Bazley's bounds for two electrons on a sphere around a magnetic monopole, with screened Coulomb repulsion

Two electrons on a sphere that is pierced evenly by five flux quanta have H = ½(π₁² + π₂²) + V, with V = 10/(0.25r + r³) along the chord r, for unit radius. The π are kinetic momenta, every Landau level is kept, and there is no Zeeman term. E is the second level with total angular momentum 0, whose states are spatially antisymmetric.

Bounds are rounded outwards (lower ones down, upper ones up). Gaps come from the printed numbers.

Write the state as f(r) times the free state in the lowest Landau level. On f, H = 5/2 + K + V, and means ⟨…⟩ have the weight r¹¹ on [0, 2]. Here Krᵏ = ¼k(k + 12) rᵏ − k(k + 10) rᵏ⁻², so Kr² = −24 + 7r² and Kr⁴ = −56r² + 16r⁴. ⟨Krᵏ⟩ = 0 and ⟨r⟩ = 24/13 give ⟨r²⟩ = 24/7, ⟨r³⟩ = 32/5, ⟨r⁴⟩ = 12, ⟨r⁵⟩ = 384/17, ⟨r⁶⟩ = 128/3, ⟨r⁷⟩ = 1536/19, ⟨r⁸⟩ = 768/5, ⟨r⁹⟩ = 2048/7 and ⟨r¹¹⟩ = 24576/23.

K has eigenfunctions f₀ = 1, f₁ = 1 − (7/24)r² and f₂ = 1 − (2/3)r² + (3/28)r⁴, at 0, 7 and 16, and ⟨f₁²⟩ = ⟨1 − (7/12)r² + (49/576)r⁴⟩ = 1 − 2 + 49/48 = 1/48 and ⟨f₂²⟩ = ⟨1 − (4/3)r² + (83/126)r⁴ − (1/7)r⁶ + (9/784)r⁸⟩ = 1 − 32/7 + 166/21 − 128/21 + 432/245 = 1/735. If P projects on the first n, Schwarz's inequality gives Bazley's V ≥ P(PV⁻¹P)⁻¹P. K plus this smaller operator is an n × n matrix with all other levels untouched, so its levels are lower bounds. V⁻¹ = (0.25r + r³)/10 needs
⟨f₀|0.25r + r³|f₀⟩ = ⟨(1/4)r + r³⟩ = 6/13 + 32/5 = 446/65
⟨f₀|0.25r + r³|f₁⟩ = ⟨(1/4)r + (89/96)r³ − (7/24)r⁵⟩ = 6/13 + 89/15 − 112/17 = −641/3315
⟨f₁|0.25r + r³|f₁⟩ = ⟨(1/4)r + (41/48)r³ − (1295/2304)r⁵ + (49/576)r⁷⟩ = 6/13 + 82/15 − 1295/102 + 392/57 = 13771/125970
⟨f₀|0.25r + r³|f₂⟩ = ⟨(1/4)r + (5/6)r³ − (215/336)r⁵ + (3/28)r⁷⟩ = 6/13 + 16/3 − 1720/119 + 1152/133 = 242/88179
⟨f₁|0.25r + r³|f₂⟩ = ⟨(1/4)r + (73/96)r³ − (445/504)r⁵ + (2369/8064)r⁷ − (1/32)r⁹⟩ = 6/13 + 73/15 − 7120/357 + 9476/399 − 64/7 = −583/62985
⟨f₂|0.25r + r³|f₂⟩ = ⟨(1/4)r + (2/3)r³ − (589/504)r⁵ + (157/252)r⁷ − (439/3136)r⁹ + (9/784)r¹¹⟩ = 3123454/496888665.
Normalized, V⁻¹ ≈ [[0.6862, −0.1340, 0.007440], [−0.1340, 0.5247, −0.1739], [0.007440, −0.1739, 0.4620]], which is inverted before rounding.
For n = 2, inverting and adding K gives [[1.5339, 0.3916], [0.3916, 9.0057]], with second eigenvalue 5.2698 + √(3.7359² + 0.3916²) ≈ 9.026 < 16, so E − 5/2 ≥ 9.026.
For n = 3, inverting and adding K gives [[1.542, 0.440, 0.141], [0.440, 9.303, 0.859], [0.141, 0.859, 18.486]], with second eigenvalue 9.247 < 27, so E − 5/2 ≥ 9.246.

Rayleigh–Ritz in the same functions gives upper bounds. Here are the bounds on E − 5/2, with gaps relative to V's shift of this level, about 2.27.
n | lower | upper | gap
2 | 9.026 | 9.396 | 16%
3 | 9.246 | 9.275 | 1.3%
4 | 9.2661 | 9.2695 | 0.15%
8 | 9.2689203 | 9.2689250 | 0.00021%
16 | 9.2689245102 | 9.2689245114 | 5.3×10⁻⁸%
Even functions miss the cusp f′(0)/f(0) = 40/11. Altogether 11.7689245102 ≤ E ≤ 11.7689245114.